Contact forces on a line: energy bounds for AAABC with masses 1 : 2 : 1

Particles on a continuous line, at zero total momentum, have H = Σpᵢ²/2mᵢ − Σgᵢⱼ δ(xᵢ − xⱼ), with ħ = 1, masses m_A = 1, m_B = 2 and m_C = 1, and couplings g_AA = −1, g_AB = 2, g_AC = 2 and g_BC = 1. Like particles are bosons. Bound the bottom E of the spectrum of AAABC, and test its stability.

Bounds given as decimals are rounded outwards (lower ones down, upper ones up), and decimal values of ε down. Percentages come from the printed numbers.

Pairs. If the kinetic energy is shared out as Σaᵢⱼpᵢⱼ², with pᵢⱼ conjugate to xᵢ − xⱼ, each attractive pair contributes at least −g²/4a. With μ the reduced mass, the naive a = 1/(8μ) drops the pairs' overall motion, and Hall and Post's a = (mᵢ + mⱼ)/(2μΣm) does not. Their optimized version also mixes spectators' momenta into each pᵢⱼ (particles are numbered alphabetically). Percentages are gaps to the best upper bound, relative to its size.
The attractive pairs AB, AC and BC get a = (3/16, 1/4, 3/16) and E ≥ 3 × (−16/3) + 3 × (−4) − 4/3 = −88/3 (270%), or a = (3/8, 1/3, 3/8) and E ≥ 3 × (−8/3) + 3 × (−3) − 2/3 = −53/3 (123%). With p₁₄ = (p₁ − p₄)/2 − (16/61)(p₂ + p₃) − (19/122)p₅, p₁₅ = (p₁ − p₅)/2 − (19/148)(p₂ + p₃) − (3/74)p₄ and p₄₅ = (p₄ − p₅)/2 + (13/110)(p₁ + p₂ + p₃), the shares can be a = (0.49443, 0.53822, 0.23334), rounded down, and E ≥ −12.713 (60%).

Orderings. Cut space into the orderings of the particles, and split each contact's g into shares y and y′ for the two orderings that meet there. In one ordering, give the particles numbers u that step up by y from left to right. Completing the squares |∂ᵢΨ + 2mᵢuᵢΨ|², with Σmu shifted to 0, absorbs those shares and leaves the energy ε = −2[Σmu² − (Σmu)²/Σm], so E ≥ min ε. One choice is y = g/2. Another is Barta's, 2mᵢuᵢ = −∂ᵢ ln ψ for ψ = exp(−Σκᵢⱼ|xᵢ − xⱼ|) with κ = μg, and then ε is ψ's local energy. Mirror images are counted together.
Here κ = −1/2 (AA), 4/3 (AB), 1 (AC) and 2/3 (BC).
ordering | ε for y = g/2 | 2mu from ψ | its ε
AAABC | −8/3 | −4/3, −7/3, −10/3, 10/3, 11/3 | −56/3
AAACB | −41/12 | −4/3, −7/3, −10/3, 7/3, 14/3 | −52/3
AABAC | −47/4 | −4/3, −7/3, 2/3, −2/3, 11/3 | −32/3
AABCA | −89/12 | −4/3, −7/3, 2/3, 5/3, 4/3 | −6
AACAB | −197/12 | −4/3, −7/3, 1/3, −4/3, 14/3 | −10
AACBA | −23/3 | −4/3, −7/3, 1/3, 2, 4/3 | −50/9
ABAAC | −23/3 | −4/3, −2, 1/3, −2/3, 11/3 | −80/9
ABACA | −65/3 | −4/3, −2, 1/3, 5/3, 4/3 | −38/9
ACAAB | −113/12 | −4/3, −5/3, −1/3, −4/3, 14/3 | −26/3
BAAAC | −29/12 | −14/3, 4/3, 1/3, −2/3, 11/3 | −40/3
Halving is limited by ABACA, where u = (0, 1, 2, 3, 4) and E ≥ −2[31 − 11²/6] = −65/3 (173%). Barta's choice is limited by AAABC, and gives E ≥ −56/3 (135%).

Best shares. Maximizing min ε, with y + y′ ≥ g at each contact, is a convex problem, whose solution is rounded here. The last column compares its multipliers with the orderings' probabilities in the best one-term trial state, each rounded so that they add up to 1.
ordering | y | ε | probability
AAABC | −0.5, −0.5, 1.73, 0.75 | −8.322 | 0.095 / 0.054
AAACB | −0.5, −0.5, 1.89, 0.25 | −8.353 | 0.068 / 0.042
AABAC | −0.5, 1.06, 0.27, 1.37 | −8.372 | 0.116 / 0.097
AABCA | −0.5, 1.32, 0.57, 0.63 | −8.314 | 0.146 / 0.178
AACAB | −0.5, 0.96, 0.11, 1.17 | −8.324 | 0.078 / 0.067
AACBA | −0.5, 1.28, 0.43, 0.83 | −8.408 | 0.133 / 0.160
ABAAC | 0.48, 0.94, −0.5, 1.65 | −8.372 | 0.102 / 0.100
ABACA | 0.63, 0.68, 0.72, 0.35 | −8.351 | 0.133 / 0.183
ACAAB | 0.2, 1.04, −0.5, 1.37 | −8.406 | 0.074 / 0.077
BAAAC | 1.52, −0.5, −0.5, 1.8 | −8.360 | 0.055 / 0.042
So E ≥ −8.408, and with six decimals in y, E ≥ −8.358 (5.4%, 0.08 s).

Upper bounds. The state exp(−Σ c × gap between neighbours) is continuous if each rate c depends only on the two groups that the gap separates, and an ordering then has weight Π1/c, as does its mirror image.
Barta's ψ has c = 4/3 (A|AABC), 14/3 (B|AAAC), 11/3 (C|AAAB), 11/3 (AA|ABC), 10/3 (AB|AAC), 3 (AC|AAB) and 7 (BC|AAA), and the weighted mean of its ε gives E ≤ −7.388. Rates (1.8, 4.3, 3.3, 3.9, 3.8, 3.4, 6.1) give −7.863, and a sum of six such terms gives −7.931 (6.6 s).

Result. The same method bounds the fragments, whose energies are the break-up thresholds. For the whole cluster, −8.358 ≤ E ≤ −7.931. The thresholds obey E(AABC) ≥ −6.178, E(ABC) + E(AA) ≥ −3.458, E(AAB) + E(AC) ≥ −3.250 and E(AAC) + E(AB) ≥ −3.136, and the rest are no lower than the last, so AAABC is stable by at least 1.7.